The spatial extent of H₂GeNH from energy bounds alone

H₂GeNH has a symmetric H₂Ge–N unit in the yz plane, with z pointing from Ge to N, and H′ turned about z by τ from the +y side. It has Ge–H = 1.54 Å, Ge–N = 1.71 Å, N–H′ = 1.03 Å, ∠HGeN = 123°, ∠GeNH′ = 109° and τ = 0°. Ĥ is the Coulomb Hamiltonian of 8 electrons (34 more are frozen) in 8 orbitals: 14a′² 15a′² 16a′² 5a″² of Hartree–Fock (RHF) in cc-pVDZ, and the lowest 4 of the 5 virtual combinations closest to the STO-3G space. Its rounded integrals define a finite-basis problem, not the continuum one. Energies are in mEh, with totals counted from E(RHF) = −2131.453 Eh. The Fock levels are 14a′ −557 (42% on N), 15a′ −497 (48% on H), 16a′ −404 (76% on N), 5a″ −355 (67% on N), 6a″ 162 (67% on Ge), 17a′ 280 (45% on H), 18a′ 454 (56% on Ge) and 19a′ 517 (58% on Ge). Percentages are uncertified weights of orbitals on sets of like atoms and, below, of vectors in excitations i → a of the RHF determinant (only the largest are listed).

ψ is the lowest of 924 ¹A′ states (in Cs), and A is the spatial extent, Σr² over the 8 active electrons, about the centre of nuclear charge (in a₀²). Operators are projected on these states. Enclose ⟨A⟩ in ψ from the concavity of the lowest energy of Ĥ + λA, using a sharp floor under the second level and these trial states, found anew at each λ in fixed orbitals: configuration interaction truncated by excitation rank. Bounds are rounded outwards. Widths are taken from the printed bounds; other table entries, intermediate steps and diagnostics use unrounded values.

As exceptions, the worked example's bounds on ⟨A⟩, its δ, each λ* and ratios quoted in the text come from the printed numbers. The Ritz bound U is rounded up, and Temple's L down.

Shell by shell, RHF gives 2×10.071 (14a′) + 2×10.841 (15a′) + 2×11.178 (16a′) + 2×9.312 (5a″) ≈ 82.8. A's spectrum lies between A₋ = 55 and A₊ = 95.2. With ψ as a trial state, the lowest ¹A′ level of Ĥ + λ(A − 82.8) obeys E₀(λ) ≤ E₀(0) + λ(⟨A⟩ − 82.8). So ⟨A⟩ is enclosed by a Ritz bound U ≥ E₀(0) and Temple's L = E − σ²/(β − E) ≤ E₀(±λ), where E and σ are a trial state's mean energy and spread. β is the second level (at λ = 0, 66% 5a″ → 6a″) rounded down, and is proved by an untimed Cholesky factorization after lifting the lowest state. λ is in mEh per a₀².

CISDT (299 functions) has U = −59.7. At λ = 20, L = −87.55 − 62.811²/(181 + 87.55) ≈ −102.3, so ⟨A⟩ ≥ 82.8 + (−102.3 + 59.7)/20 ≈ 80.6. At λ = −20, L = −75.78 − 51.933²/(237 + 75.78) ≈ −84.5, so ⟨A⟩ ≤ 82.8 + (−59.7 + 84.5)/20 ≈ 84.1.
λ | E | σ | β | L | ⟨A⟩
−100 | −486.7 | 85.2 | −52 | −503.4 | ≤ 87.3
−50 | −172.7 | 52.7 | 178 | −180.6 | ≤ 85.3
−20 | −75.8 | 51.9 | 237 | −84.5 | ≤ 84.1
−10 | −62.5 | 55.4 | 239 | −72.7 | ≤ 84.1
−5 | −59.8 | 57.3 | 236 | −70.9 | ≤ 85.1
0 | −59.7 | 59.0 | 231 | −71.8 | –
5 | −62.5 | 60.5 | 223 | −75.3 | ≥ 79.6
10 | −68.0 | 61.6 | 212 | −81.6 | ≥ 80.6
20 | −87.6 | 62.8 | 181 | −102.3 | ≥ 80.6
50 | −215.2 | 71.8 | 15 | −237.7 | ≥ 79.2
100 | −640.7 | 180 | −647 | none | –

Summed over excited states, the uncertified curvature −E₀″(0) is χ = 2×1.80²/663 (47% 15a′ → 18a′) + 2×2.86²/697 (29% 15a′ → 19a′) + 2×3.25²/738 (22% 14a′ 16a′ → 6a″²) + 2×1.44²/745 (27% 14a′ 16a′ → 6a″²) + … ≈ 0.110. If the uncertainty δ = U − L(0) = 12.1 and χ stayed constant, ±λ would give a width of 2δ/λ + χλ, which is least, 3.3, at λ* = √(24.2/0.110) ≈ 15. Of the actual 3.5, rounding aside, about 65% comes from curvature, 29% from the errors of L and the rest from the error of U. Upper bounds E cannot replace L: doing so at λ = ±0.2 would claim [82.524, 82.546], and miss the true 82.511.

For each trial space, trying round λ in a range set by λ*, the excitation gap and A's spread, and with the width in units of 0.295, the distance from RHF's 82.806 to the uncertified true 82.511:
trial | dimension | ms each | δ | λ* | best λ tried | lower | upper | width
RHF | 1 | <0.1 | 270 | 70 | ±20 | 60 | A₊ | 120
CISD | 87 | 0.7 | 21 | 20 | ±20 | 79.9 | 85.1 | 18
CISDT | 299 | 4 | 12 | 15 | ±20 | 80.6 | 84.1 | 12
CISDTQ | 625 | 26 | 0.65 | 3.4 | ±5 | 82.10 | 82.93 | 2.8
CISDTQ5 | 837 | 59 | 0.11 | 1.4 | ±2 | 82.34 | 82.68 | 1.2
CISDTQ56 | 913 | 76 | 0.0026 | 0.22 | ±0.2 | 82.486 | 82.535 | 0.17

From CISDT to CISDTQ56, δ shrinks 4600-fold and the width 71-fold. The RHF value, 82.8057, is first excluded by CISDTQ5, and CISDTQ56 proves that correlation in this space lowers ⟨A⟩ by 0.270 to 0.320 a₀². Of the uncertified shift, −0.295, changes of occupation (chiefly 15a′ −0.021, 16a′ −0.022, 5a″ −0.080, 6a″ +0.080 and 17a′ +0.029) supply −0.260. The other −0.035 is off-diagonal, A_pq times the density matrix, with its largest terms from 5a″–6a″ (2×1.18×(−0.0591) ≈ −0.14), 15a′–19a′ (2×1.94×0.0150 ≈ 0.058) and 14a′–19a′ (2×1.02×0.0163 ≈ 0.033).

Varying Ge–H, with new orbitals, CISDTQ56 gives:
Ge–H | RHF value | β − U | δ | λ | lower | upper
1.30 Å | 77.7 | 303 | 0.00079 | ±0.2 | 77.356 | 77.379
1.54 Å | 82.81 | 293 | 0.0026 | ±0.2 | 82.486 | 82.535
1.80 Å | 90.2 | 263 | 0.0079 | ±0.2 | 89.82 | 89.95
2.10 Å | 100.91 | 202 | 0.030 | ±0.5 | 100.14 | 100.48
2.50 Å | 117.27 | 125 | 0.17 | ±0.5 | 115.0 | 116.1

So ⟨A⟩ rises at each step from 1.30 Å to 2.50 Å.